Cutting an 11-site piece of the triangular lattice into fragments: lower bounds in the attractive Hubbard model

The sites, with one orbital each, lie on a triangular grid:

   1
 2   3   4   5
       6       7   8
         9  10  11

The 15 nearest-neighbour bonds are 1–2–3–4–5, 7–8, 9–10–11, 1–3, 3–6, 4–6, 5–7, 6–9, 7–10, 7–11 and 8–11. The Hamiltonian is H = −t Σ hᵢⱼ + U Σ nᵢ↑nᵢ↓, where hᵢⱼ = Σσ (c†ᵢσ cⱼσ + h.c.) hops along a bond. Here t = 1 and U = −4, so energies are in units of t.

We bound E₀, the lowest energy of this finite lattice model with nine electrons, using interacting pieces of at most six sites.

Bounds are rounded outwards (lower ones down, upper ones up, after a tiny safety margin that can shift even round values). Gaps and percentages come from the printed numbers.

From above, the best determinant found gives −23.766 and a Lanczos vector of spin 1/2 over 152,460 determinants gives E₀ ≤ −25.435, with a hopping energy of −13.7. For a lower bound, put xᵢ = nᵢ − 1 and qᵢ = xᵢ²/2. Since Σxᵢ = −2, the on-site terms equal −4Σqᵢ + 4, and any multiple μ(Σxᵢ + 2) can be subtracted. If H is cut into pieces, E₀ is at least the sum of their lowest eigenvalues, each taken over all electron numbers N and spins S (Anderson's bound).

Start with the bonds. Each term is shared equally among those of the 15 pieces that contain it. Here μ = −1.8, which leaves a constant of 7.6. Like pieces share a row.

piece | how many | N, S | energy ≥
−h₁₂ − 2(q₁ + q₂) + 0.9(x₁ + x₂) | 1 | 0, 0 | −3.801
−h₁₃ − 2q₁ − q₃ + 0.9x₁ + 0.45x₃ | 4 | 2, 0 | −2.980
−h₃₄ − q₃ − (4/3)q₄ + 0.45x₃ + 0.6x₄ | 4 | 2, 0 | −2.677
−h₄₅ − (4/3)q₄ − 2q₅ + 0.6x₄ + 0.9x₅ | 4 | 0, 0 | −3.167
−h₄₆ − (4/3)(q₄ + q₆) + 0.6(x₄ + x₆) | 2 | 2, 0 | −2.775

So E₀ ≥ 7.6 − 3.801 − 4×2.980 − 4×2.677 − 4×3.167 − 2×2.775 = −37.047. The pieces' ground states disagree: ⟨q₄⟩ is 0.322 in {3, 4} but 0.500 in {4, 5} (the symmetry-averaged trial state has 0.347). Moving a little of a term to the piece where it contributes the higher energy raises the sum.

The next table tunes the shares, then adds a free-electron piece that spans the whole graph (its minimum is −Σ|one-electron levels|), and then lets overlapping pieces trade terms Sᵢ·Sⱼ, xᵢxⱼ and longer hops that cancel in the sum. Each entry has its own tuned μ. A piece that lies inside a larger one is dropped.

pieces | how many | sites in each | equal | tuned | free piece | trades | gap/hopping energy | seconds
bonds | 15 | 2 | −36.62 | −35.87 | −31.07 | −31.07 | 41% | 2.4
stars (a site and its neighbours) | 7 | 3–5 | −28.64 | −27.06 | −27.06 | −27.02 | 12% | 3.2
connected triples | 21 | 3 | −31.76 | −29.94 | −29.15 | −28.66 | 24% | 4.9
connected sets of four | 28 | 4 | −30.46 | −27.61 | −27.61 | −27.32 | 14% | 18
bonds with all their neighbours | 8 | 5–6 | −28.03 | −26.68 | −26.68 | −26.52 | 7.9% | 23

For the bonds with all their neighbours, the three steps remove 52%, 0% and 6% of the equal shares' gap.

Here is a whole certificate on the bonds with all their neighbours, with the shares from the column “tuned” rounded. Here μ = −0.11, which leaves a constant of 4.22. A piece's slack is its mean in the trial state less its bound.

piece | copies | N, S | energy ≥ | slack
−0.65h₁₂ − 0.66(h₁₃ + h₂₃) − 0.57h₃₄ − 0.39h₃₆ − 0.33h₄₅ − 0.19h₄₆ − 2.63(q₁ + q₂) − 2.75q₃ − 1.74q₄ − 0.59q₅ + 0.01q₆ + 0.06(x₁ + x₂) + 0.07(x₃ + x₄) + 0.02x₅ + 0.05x₆ | 1 | 4, 0 | −7.240 | 0.189
−0.35h₁₂ − 0.34(h₁₃ + h₂₃) − 0.19h₃₄ − 0.27h₃₆ − 0.04h₄₆ − 0.07h₆₉ − 1.37(q₁ + q₂) − 1.35q₃ − 0.05q₄ − 0.55q₆ − 0.01q₉ + 0.05(x₁ + x₂ + x₃) + 0.02x₄ + 0.03x₆ | 1 | 6, 0 | −3.330 | 0.082
−0.01h₄₅ − 0.03(q₄ + q₅) | 1 | 2, 0 | −0.041 | 0.009
−0.23h₃₄ − 0.15h₃₆ − 0.43h₄₅ − 0.52h₄₆ − 0.2h₆₉ + 0.07q₃ − 2.1q₄ − 0.83q₅ − 1.5q₆ − 0.11q₉ − 0.01x₃ + 0.06x₄ + 0.05x₅ + 0.01x₆ + 0.02x₉ | 1 | 4, 0 | −3.189 | 0.205
−0.01h₃₄ − 0.19h₃₆ − 0.25h₄₆ − 0.73h₆₉ − 0.48h₉,₁₀ + 0.03q₃ − 0.2q₄ − 1.96q₆ − 3.46q₉ − 0.4q₁₀ + 0.02x₆ + 0.03x₁₀ | 1 | 4, 0 | −4.060 | 0.286
−0.23h₄₅ − 0.65h₅₇ − 0.46(h₇₈ + h₇,₁₁) − 0.29h₇,₁₀ − 0.32h₈,₁₁ − 0.2h₁₀,₁₁ + 0.12q₄ − 2.62q₅ − 1.95q₇ − 1.49q₈ − 0.05q₁₀ − 1.38q₁₁ − 0.04(x₄ + x₁₀) + 0.09x₇ + 0.02x₈ | 1 | 7, 1/2 | −5.166 | 0.234
−0.35h₅₇ − 0.54(h₇₈ + h₇,₁₁) − 0.71h₇,₁₀ − 0.68h₈,₁₁ − 0.52h₉,₁₀ − 0.8h₁₀,₁₁ + 0.07q₅ − 2.05q₇ − 2.51q₈ − 0.4q₉ − 3.54q₁₀ − 2.62q₁₁ + 0.04x₅ + 0.02x₇ + 0.09(x₈ + x₉) + 0.12x₁₀ + 0.11x₁₁ | 1 | 6, 0 | −7.888 | 0.264
−0.02q₉ − 0.01q₁₀ | 1 | tie, 0 to 4 electrons | −0.016 | 0.005

So E₀ ≥ 4.22 − 7.240 − 3.330 − 0.041 − 3.189 − 4.060 − 5.166 − 7.888 − 0.016 = −26.710. The slacks add up to 1.274, which is this certificate's gap up to rounding, and 22% of that lies in the piece on {3, 4, 6, 9, 10}. The best entry in the table of all the cuts gives −26.52 ≤ E₀ ≤ −25.435.